Lower bounds from smaller clusters, for a biexciton with hole mass 1.5 and electron masses 5 and 1

Four point charges move in continuous three-dimensional space, with H = Σ pᵢ²/2mᵢ + Σᵢ<ⱼ qᵢqⱼ/rᵢⱼ and ħ = 1. Particles 1 to 4 have charges −1, +1, +1, −1 and masses 5, 1.5, 1.5, 1. E is the bottom of the spectrum, at zero total momentum, with identical particles symmetric in space. Labels such as 12 name groups of particles. Bound E by splitting H.

Bounds are rounded outwards (lower ones down, upper ones up), with the hydrogen molecules' inverse masses rounded down. Gaps, and percentages of them, come from the printed numbers.

If H is split into pieces, E is at least the sum of their ground energies. An attraction −g/r with kinetic energy νk²/2, where the momentum k is conjugate to the separation, has the ground energy −g²/(2ν). An isolated pair has ν = 1/mᵢ + 1/mⱼ:
attracting pairs | g | ν | energy alone
12, 13 | 1 | 13/15 | −15/26
24, 34 | 1 | 5/3 | −0.3

Drop the repulsions (14, 23) and divide each particle's kinetic energy equally among its attractions. Rounded down, the pairs get ν₁₂ = ν₁₃ = 13/30; ν₂₄ = ν₃₄ = 5/6, so E ≥ −½[2 × 1/(13/30) + 2 × 1/(5/6)] ≥ −3.5077. Better, particle 1 gives 0.5 to 12 and 0.5 to 13; 2 gives 0.8 to 12 and 0.2 to 24; 3 gives 0.8 to 13 and 0.2 to 34; 4 gives 0.5 to 24 and 0.5 to 34. Then ν₁₂ = ν₁₃ = ν₂₄ = ν₃₄ = 19/30, and E ≥ −½[4 × 1/(19/30)] ≥ −3.1579.

At zero total momentum p₁ can be eliminated, and any combination Σcₙpₙ with cⱼ − cᵢ = 1 (and c₁ = 0) is conjugate to the separation of i and j. A semidefinite program picks
k₁₂ = p₂ + 0.184p₃ + 0.395p₄, ν₁₂ = 0.73
k₁₃ = 0.184p₂ + p₃ + 0.395p₄, ν₁₃ = 0.73
k₂₄ = −0.31p₂ + 0.108p₃ + 0.69p₄, ν₂₄ = 1.02
k₃₄ = 0.108p₂ − 0.31p₃ + 0.69p₄, ν₃₄ = 1.02
To three decimals, Σνk² is 0.865p₂² + 0.865p₃² + 1.199p₄² + 0.401p₂·p₃ + 0.398p₂·p₄ + 0.398p₃·p₄, and twice the kinetic energy is 0.867p₂² + 0.867p₃² + 1.2p₄² + 0.4p₂·p₃ + 0.4p₂·p₄ + 0.4p₃·p₄. Unrounded, the latter minus the former is positive semidefinite. So E ≥ −½[2 × 1/0.73 + 2 × 1/1.02] ≥ −2.3503.

A triple can also keep part of a repulsion. Each takes a positive part of the kinetic form, which fixes its three ν (rounded here, with their shares of the isolated values; the rest of each is spent in triples that lack that pair). Its energy is at least inf (hφ)/φ for its Hamiltonian h and any φ > 0 (Barta). Here log φ is a polynomial of 255 terms in compactified distances, and Bernstein expansions verify the infimum. With optimized shares:
123: potential −0.63/r₁₂ − 0.63/r₁₃ + 0.68/r₂₃, with ν₁₂ = 0.4873 (56%), ν₁₃ = 0.4873 (56%), ν₂₃ = 0.3799 (28%). Its pair 12 alone would have −0.4072, and the triple is above −0.41379.
124 (and likewise 134): potential −0.37/r₁₂ − 0.61/r₂₄ + 0.5/r₁₄, with ν₁₂ = 0.3651 (42%), ν₂₄ = 0.8117 (49%), ν₁₄ = 0.1391 (12%). Its pair 24 alone would have −0.2292, and the triple is above −0.23060.
234: potential −0.39/r₂₄ − 0.39/r₃₄ + 0.32/r₂₃, with ν₂₄ = 0.6747 (40%), ν₃₄ = 0.6747 (40%), ν₂₃ = 0.0177 (1.3%). Its pair 24 alone would have −0.1127, and the triple is above −0.15156.
So E ≥ −0.41379 − 2 × 0.23060 − 0.15156 ≥ −1.0266.

Alternatively, keep all six forces. At each distance R of its nuclei, a hydrogen molecule's electrons lie above the clamped curve W(R), which includes 1/R and is bounded below separately. Let −ε(s) be the resulting lower bound on the nuclear motion sk²/2 + W, so that ε(0) = 1.1746. Reversing all charges, let 2 and 3 play the molecule's electrons, with an inverse mass of at least a = 0.6666, and keep only the relative motion of 1 and 4, whose inverse masses, rounded down, add up to ν = 1.2. Scaling gives s = ν/a ≥ 1.8, and E ≥ −ε/a = −1.0118/0.6666 ≥ −1.5179. Better, give a share θ of the whole potential to this molecule, with a = 0.6626, and the rest to a second, of opposite charges, in which 1 and 4 play the electrons, with inverse mass b = 0.2. What is left lets the nuclei vibrate with s = (1.2 − 2b)/a ≥ 1.2 and (1.3332 − 2a)/b ≥ 0.04. So E ≥ −1.0118θ²/a − 1.1181(1 − θ)²/b, whose maximum, near θ = 0.785, is at least −1.1995. The value ε = 1.0118 isn't set by the well, but is all that is proved about W beyond R = 170.

From above, 200 correlated Gaussians give E ≤ −0.9090, in ball arithmetic. Relative to that energy:
pieces | E ≥ | gap | seconds
pairs, equal shares | −3.5077 | 286% | –
pairs, tuned shares | −3.1579 | 247% | –
pairs, mixed momenta | −2.3503 | 159% | 0.03
triples | −1.0266 | 13% | 82
one hydrogen molecule | −1.5179 | 67% | –
two hydrogen molecules | −1.1995 | 32% | –
Thus −1.0266 ≤ E ≤ −0.9090, from the row for triples. Triples close 92% of the gap that pairs leave.

The rest is uncertified. The triples' own trial energies add up to −1.0190, so up to about 6.5% of their gap comes from bounding them, and the rest from the splitting. With the repulsions dropped, the best triples would give about −2.29. In the Gaussian state the repulsion is 0.374 (14) and 0.406 (23), or 54% of the pairs' gap of 1.4413. Each triple's mean in that state exceeds its bound. The last column is the loss, relative to |E|, of the best splitting without that triple and its copies.
triple | mean | excess, over all copies | loss without it
123 | −0.38721 | 0.02658 | 31%
124 (×2) | −0.20123 | 0.05874 | 57%
234 | −0.11933 | 0.03223 | 13%

The relaxations' optimal ⟨1/r⟩, beside the Gaussian state's:
pairs | coupling | pairs' optimum | triples' optimum | Gaussians
12, 13 | −1 | 1.37 | 0.83 | 0.814
14 | +1 | dropped | 0.33 | 0.374
23 | +1 | dropped | 0.33 | 0.406
24, 34 | −1 | 0.980 | 0.52 | 0.485